Ising model on the three-layer fcc(111) film, with J₁, J₁′, J₁″, J₂ and J₃

The infinite three-layer fcc(111) film consists of the integer points (x, y, z) with x − y ≡ z mod 3 and z = 0, 2 (type A) or 1 (type B), with metric R² = x² + xy + y² + 2z². Each site has a spin σ = ±1, and H = Σ J σᵢσⱼ, counting each pair once, with couplings labelled by symmetry class.

class | R² | example | pairs per site
1 | 3 | (0,0,0) to (1,1,0), A–A | 2
1′ | 3 | (0,0,0) to (1,0,1), A–B | 2
1″ | 3 | (1,0,1) to (0,2,1), B–B | 1
2 | 6 | (0,0,0) to (0,2,1), A–B | 2
3 | 9 | (0,0,0) to (2,1,1), A–B | 4

Bound the ground-state energy per site, E₀, for (J₁, J₁′, J₁″, J₂, J₃) = (8, −6, −8, −2, 3), (3, 3, −3, −1, −1), (12, −6, 12, −4, −5) and (5, 2, 4, 1, 2).

With spatial averages C = ⟨σᵢσⱼ⟩, the energy per site is E = 2J₁C₁ + 2J₁′C₁′ + J₁″C₁″ + 2J₂C₂ + 4J₃C₃. An inequality that holds in every state of a small cluster can be averaged over all the cluster's symmetry images. That makes it a linear constraint on these moments in any configuration, periodic or not. Below, a, b, c, … are the values on a cluster's sites, in order, and brackets give the classes of their pairs. Each step adds a constraint that the last optimum violates, and minimizes E again. The steps were picked from a wider search, with the final certificate known.

For (8, −6, −8, −2, 3), E = 16C₁ − 12C₁′ − 8C₁″ − 4C₂ + 12C₃. Term by term, E ≥ −52 at the moments (C₁, C₁′, C₁″, C₂, C₃) = (−1, 1, 1, 1, −1).
On the triangle a (0,0,0), b (1,0,1), c (2,1,1) [ab in class 1′; bc in 1″; ac in 3], ⟨(a−b+c)²⟩ = 3 − 2C₁′ − 2C₁″ + 2C₃ ≥ 1, as the sum is odd, so L₁ = 1 − C₁′ − C₁″ + C₃ ≥ 0. It was −2 at the last optimum; now linear programming gives E ≥ −36 at (−1, 1, −1, 1, −1).
On the equilateral triangle a (2,−1,0), b (0,0,0), c (1,1,0) [all pairs in class 1], (a+b+c)² ≥ 1 gives L₂ = 1 + 3C₁ ≥ 0. It was −2; now E ≥ −76/3 at (−1/3, 1, −1, 1, −1).
On (0,0,0), (1,1,0), (0,2,1) [ab in 1; bc in 1′; ac in 2], (a+b−c)² ≥ 1 gives L₃ = 1 + C₁ − C₁′ − C₂ ≥ 0. It was −4/3; now E ≥ −20 at (−1/3, 1, −1, −1/3, −1).
On (0,0,0), (−1,2,0), (2,1,1) [ab in 1; ac, bc in 3], (a+b+c)² ≥ 1 gives L₄ = 1 + C₁ + 2C₃ ≥ 0. It was −4/3; now E ≥ −52/3 at (−1/3, 1, −1/3, −1/3, −1/3).
On (0,0,0), (1,1,0), (1,0,1) [ab in 1; ac, bc in 1′], (a+b−c)² ≥ 1 gives L₅ = 1 + C₁ − 2C₁′ ≥ 0. It was −4/3, but (−1/3, 1/3, 1/3, 1/3, −1/3) still reaches −52/3.
On a (0,0,0), b (1,1,0), c (−1,2,0), d (0,−1,1), e (1,0,1) [ab, ac, bc in 1; ad, ae, be in 1′; de in 1″; ce in 2; bd, cd in 3], ⟨(a+b+c+d−e)²⟩ = 5 + 6C₁ − 2C₁′ − 2C₁″ − 2C₂ + 4C₃ ≥ 1, so L₆ = 2 + 3C₁ − C₁′ − C₁″ − C₂ + 2C₃ ≥ 0. It was −2/3; now E ≥ −44/3 at (−1/3, 1/3, 1, 1/3, 1/3).
The certificate is E + 44/3 = 4L₁ + (2/3)L₂ + 2L₅ + 4L₆, in which no term is negative. From above, a search of periodic cells suggests σ = −1 only where 3x + z ≡ 0, 8 mod 9 (9-site cell). Per cell 12 of 18, 6 of 18, 0 of 9, 6 of 18 and 12 of 36 pairs are antiparallel, which matches the optimum, so E₀ = −44/3.
Relative to the ordering energy (a uniformly random configuration’s energy minus this one’s), 44/3, the gap went 255%, 145%, 73%, 36%, 18%, 18%, 0, and dropping one constraint reopens it to 36% (L₁), 5.2% (L₂), 18% (L₅) or 18% (L₆). For general couplings the multipliers are −2J₁″ − 4J₃ on L₁, (2J₁ + J₁′ − 3J₁″ + J₂ − 10J₃)/3 on L₂, −J₁″ − 2J₂ − 4J₃ on L₃, J₁″ + J₂ + 2J₃ − J₁′ on L₅ and J₁″ + 4J₃ on L₆. Varying J₁′ alone, the proof holds for −8 ≤ J₁′ ≤ −4. Above −4 the structure is beaten by σ = +1 only where 3x + z ≡ 0, 2, 3, 5 mod 9 (9-site cell), with moments (−1/3, −1/3, 1, −1/3, −1/3).

For (3, 3, −3, −1, −1), E = 6C₁ + 6C₁′ − 3C₁″ − 2C₂ − 4C₃. With L₁ to L₆, E ≥ −17 at (−1/3, −1, 1, 1, 1).
On the sites of L₁, (a+b−c)² ≥ 1 gives L₇ = 1 + C₁′ − C₁″ − C₃ ≥ 0. It was −2; now E ≥ −11 at (−1/3, −1, −1, 1, 1).
On the sites of L₅, (a+b+c)² ≥ 1 gives L₈ = 1 + C₁ + 2C₁′ ≥ 0. It was −4/3; now E ≥ −9 at (−1/3, −1/3, −1/3, 1, 1).
On the sites of L₄, (a+b−c)² ≥ 1 gives L₉ = 1 + C₁ − 2C₃ ≥ 0. It was −4/3; now E ≥ −25/3 at (−1/3, −1/3, 1/3, 1, 1/3).
On (0,0,0), (1,0,1), (0,2,1) [ab in 1′; bc in 1″; ac in 2], (a+b−c)² ≥ 1 gives L₁₀ = 1 + C₁′ − C₁″ − C₂ ≥ 0. It was −2/3; now E ≥ −7 at (−1/3, −1/3, 1/3, 1/3, 1/3).
On a (2,−1,0), b (0,0,0), c (1,1,0), d (1,0,1), e (0,2,1) [ab, ac, bc in 1; ad, bd, cd, ce in 1′; de in 1″; be in 2; ae in 3], ⟨(a+b+c+d−e)²⟩ = 5 + 6C₁ + 4C₁′ − 2C₁″ − 2C₂ − 2C₃ ≥ 1, so L₁₁ = 2 + 3C₁ + 2C₁′ − C₁″ − C₂ − C₃ ≥ 0. It was −2/3; now E ≥ −6 at (0, −1/2, 0, 1/2, 1/2).
On a (2,−1,0), b (0,0,0), c (1,0,1), d (2,1,1), e (0,2,1) [ab in 1; ac, bc in 1′; cd, ce, de in 1″; ad, be in 2; ae, bd in 3], ⟨(a+b+c−d−e)²⟩ = 5 + 2C₁ + 4C₁′ − 2C₁″ − 4C₂ − 4C₃ ≥ 1, so L₁₂ = 2 + C₁ + 2C₁′ − C₁″ − 2C₂ − 2C₃ ≥ 0. It was −1; now E ≥ −29/5 at (−1/5, −2/5, 1/5, 0, 2/5).
On a (2,−1,0), b (0,0,0), c (−2,1,0), d (1,1,0), e (−1,2,0), f (0,3,0), g (1,0,1), k (−1,1,1), l (0,2,1), add these lines, whose means follow the arrows:
  3(ab + ad + bc + bd + be + ce + de + df + ef) → 27C₁
  4(ag + ck + fl) + bg + bk + dg + dl + ek + el → 18C₁′
  −3(gk + gl + kl) → −9C₁″
  −2(bl + dk + eg) → −6C₂
  −2(ak + al + cg + cl + fg + fk) → −12C₃
Over 2⁹ states the least sum is −18, so L₁₃ = 6 + 9C₁ + 6C₁′ − 3C₁″ − 2C₂ − 4C₃ ≥ 0. It was −2/5; now E ≥ −39/7 at (−1/7, −3/7, 3/7, 1/7, 1/7).
The certificate is E + 39/7 = (6/7)L₇ + (3/7)L₈ + (3/7)L₁₂ + (4/7)L₁₃. Take σ = −1 only where 4x − y ≡ 0, 2, 3, 5, 6, 11, 13, 15, 20 mod 21 (21-site cell). Per cell 24 of 42, 30 of 42, 6 of 21, 18 of 42 and 36 of 84 pairs are antiparallel, which matches the optimum, so E₀ = −39/7.
Relative to the ordering energy, 39/7, the gap went 205%, 97%, 62%, 50%, 26%, 7.7%, 4.1%, 0, and dropping one constraint reopens it to 18% (L₇), 7.7% (L₈), 7.7% (L₁₂) or 4.1% (L₁₃). The simpler choice of σ = +1 only where 3x + z ≡ 0, 2, 3, 5 mod 9 (9-site cell) has moments (−1/3, −1/3, 1, −1/3, −1/3), so the certificate's nonzero term is L₁₂ = 4/3, and it lies (3/7)·(4/3) = 4/7 above the lower bound.

For (12, −6, 12, −4, −5), E = 24C₁ − 12C₁′ + 12C₁″ − 8C₂ − 20C₃. With L₁ to L₁₃, E ≥ −100/3 at (−1/3, 1/3, −1, 1/3, 1/3).
On (0,0,0), (2,1,1), (0,2,1) [bc in 1″; ac in 2; ab in 3], (b+c−a)² ≥ 1 gives L₁₄ = 1 + C₁″ − C₂ − C₃ ≥ 0. It was −2/3; now E ≥ −28 at (−1/3, 1/3, −1, −1/3, 1/3).
On (−2,1,0), (1,0,1), (0,2,1) [bc in 1″; ab, ac in 3], (b+c−a)² ≥ 1 gives L₁₅ = 1 + C₁″ − 2C₃ ≥ 0. It was −2/3; now E ≥ −76/3 at (−1/3, 1/3, −1/3, 1/3, 1/3).
On a (0,0,0), b (−1,2,0), c (1,0,1), d (2,1,1), e (0,2,1) [ab in 1; ac, be in 1′; cd, ce, de in 1″; ae, bc in 2; ad, bd in 3], ⟨(c+d+e−a−b)²⟩ = 5 + 2C₁ − 4C₁′ + 6C₁″ − 4C₂ − 4C₃ ≥ 1, so L₁₆ = 2 + C₁ − 2C₁′ + 3C₁″ − 2C₂ − 2C₃ ≥ 0. It was −4/3; now E ≥ −20 at (−1/3, 1/3, −1/3, −1/3, 1/3).
On the sites of L₆, ⟨(a+b+c−d−e)²⟩ = 5 + 6C₁ − 6C₁′ + 2C₁″ − 2C₂ − 4C₃ ≥ 1, so L₁₇ = 2 + 3C₁ − 3C₁′ + C₁″ − C₂ − 2C₃ ≥ 0. It was −2/3; now E ≥ −56/3 at (−1/3, 0, −1/3, 0, 1/3).
On a (2,−1,0), b (0,0,0), c (3,0,0), d (1,1,0), e (−1,2,0), f (2,−2,1), g (0,−1,1), k (3,−1,1), l (1,0,1), m (−1,1,1), o (2,1,1), p (0,2,1), add:
  3(ad + bd) + 2ab + ac + be + cd + de → 12C₁
  −(af + ak + bg + bm + do + dp) − 2(al + bl + dl) → −12C₁′
  fg + fk + fl + gl + gm + kl + ko + lm + lo + lp + mp + op → 12C₁″
  −(ag + ao + bf + bp) − 2(dk + dm) → −8C₂
  −(cf + cp + eg + eo) − 2(am + ap + bk + bo + df + dg) → −16C₃
Over 2¹² states the least sum is −12, so L₁₈ = 3 + 3C₁ − 3C₁′ + 3C₁″ − 2C₂ − 4C₃ ≥ 0. It was −1/3; now E ≥ −52/3 at (−1/3, 1/9, −1/3, −1/3, 1/3).
The certificate is E + 52/3 = (10/3)L₂ + 2L₉ + 4L₁₈. Take σ = −1 only where y + 2z ≡ 0, 1 mod 4 (12-site cell). Per cell 16 of 24, 16 of 24, 8 of 12, 8 of 24 and 16 of 48 pairs are antiparallel, and the moments are (−1/3, −1/3, −1/3, 1/3, 1/3), so E₀ = −52/3.
Relative to the ordering energy, 52/3, the gap went 92%, 62%, 46%, 15%, 7.7%, 0, and dropping one constraint reopens it to 23% (L₂), 5.1% (L₉) or 7.7% (L₁₈). The simpler choice of σ = +1 only where 3x + z ≡ 0, 4, 5 mod 9 (9-site cell) has moments (−1/3, 1/9, −1/3, 1/9, 1/9), so the certificate's nonzero term is L₉ = 4/9, and it lies 2·(4/9) = 8/9 above the lower bound.

For (5, 2, 4, 1, 2), E = 10C₁ + 4C₁′ + 4C₁″ + 2C₂ + 8C₃. With L₁ to L₁₈, E ≥ −40/3 at (−1/3, −1/3, −1, −1, −1/3).
On the sites of L₁₄, (a+b+c)² ≥ 1 gives L₁₉ = 1 + C₁″ + C₂ + C₃ ≥ 0. It was −4/3; now E ≥ −52/5 at (−1/3, −1/3, −13/15, 1/5, −1/3).
On (1,0,1), (2,1,1), (0,2,1) [all pairs in class 1″], (a+b+c)² ≥ 1 gives L₂₀ = 1 + 3C₁″ ≥ 0. It was −8/5; now E ≥ −28/3 at (−1/3, −1/3, −1/3, −1/3, −1/3).
On a (0,0,0), b (−2,1,0), c (1,0,1), d (−1,1,1), e (0,2,1) [ab in 1; ac, ad, bd in 1′; cd, ce, de in 1″; ae in 2; bc, be in 3], ⟨(a+b+c+d+e)²⟩ = 5 + 2C₁ + 6C₁′ + 6C₁″ + 2C₂ + 4C₃ ≥ 1, so L₂₁ = 2 + C₁ + 3C₁′ + 3C₁″ + C₂ + 2C₃ ≥ 0. It was −4/3; now E ≥ −8 at (−1/3, −1/3, 1/3, −1, −1/3).
On a (0,0,0), b (−2,1,0), c (−1,2,0), d (1,0,1), e (0,2,1) [ab, ac, bc in 1; ad, ce in 1′; de in 1″; ae, cd in 2; bd, be in 3], ⟨(a+b+c+d+e)²⟩ = 5 + 6C₁ + 4C₁′ + 2C₁″ + 4C₂ + 4C₃ ≥ 1, so L₂₂ = 2 + 3C₁ + 2C₁′ + C₁″ + 2C₂ + 2C₃ ≥ 0. It was −2; now E ≥ −22/3 at (−1/3, 0, −1/3, 0, −1/3).
On a (2,−1,0), b (0,0,0), c (3,0,0), d (1,1,0), e (−1,2,0), f (2,2,0), g (0,3,0), k (3,−1,1), l (1,0,1), m (−1,1,1), o (2,1,1), p (0,2,1), r (1,3,1), add:
  ab + ac + ad + bd + be + cd + cf + de + df + dg + eg + fg → 12C₁
  2(dl + do + dp) + al + bl + co + ep + fo + gp → 12C₁′
  2(lo + lp + op) + kl + ko + lm + mp + or + pr → 12C₁″
  ao + bp + cl + el + fp + go → 6C₂
  2(ap + bo + cp + eo + fl + gl) + am + bk + cr + er + fk + gm → 18C₃
Over 2¹³ states the least sum is −12, so L₂₃ = 2 + 2C₁ + 2C₁′ + 2C₁″ + C₂ + 3C₃ ≥ 0. It was −1/3; now E ≥ −20/3 at (−1/3, −1/3, −1/3, 1, −1/3).
The certificate is E + 20/3 = (5/3)L₂ + L₄ + 2L₂₃. Take σ = −1 only where x + y ≡ 0 mod 2 (6-site cell). Per cell 8 of 12, 8 of 12, 4 of 6, 0 of 12 and 16 of 24 pairs are antiparallel, which matches the optimum, so E₀ = −20/3.
Relative to the ordering energy, 20/3, the gap went 100%, 56%, 40%, 20%, 10%, 0, and dropping one constraint reopens it to 20% (L₂), 5.5% (L₄) or 10% (L₂₃). For general couplings the multipliers are (2J₁ − J₁′ + J₁″ − 3J₂ − 2J₃)/3 on L₂, (J₁″ − 10J₂ + 4J₃)/2 on L₄, (2J₁′ − J₁″)/2 on L₈, J₁″ − 4J₂ on L₂₁ and 6J₂ − J₁″ on L₂₃. Varying J₃ alone, the proof holds for 3/2 ≤ J₃ ≤ 9/2. Below 3/2 the structure is beaten by σ = −1 only where 3x + z ≡ 0, 1, 5, 7 mod 9 (9-site cell), with moments (−1/3, −1/9, −1/3, −1/9, −1/9). Above 9/2 it is beaten by σ = +1 on type A and σ = −1 on type B, with moments (1, −1, 1, −1, −1).

The searches whose results were kept took 0.8 s.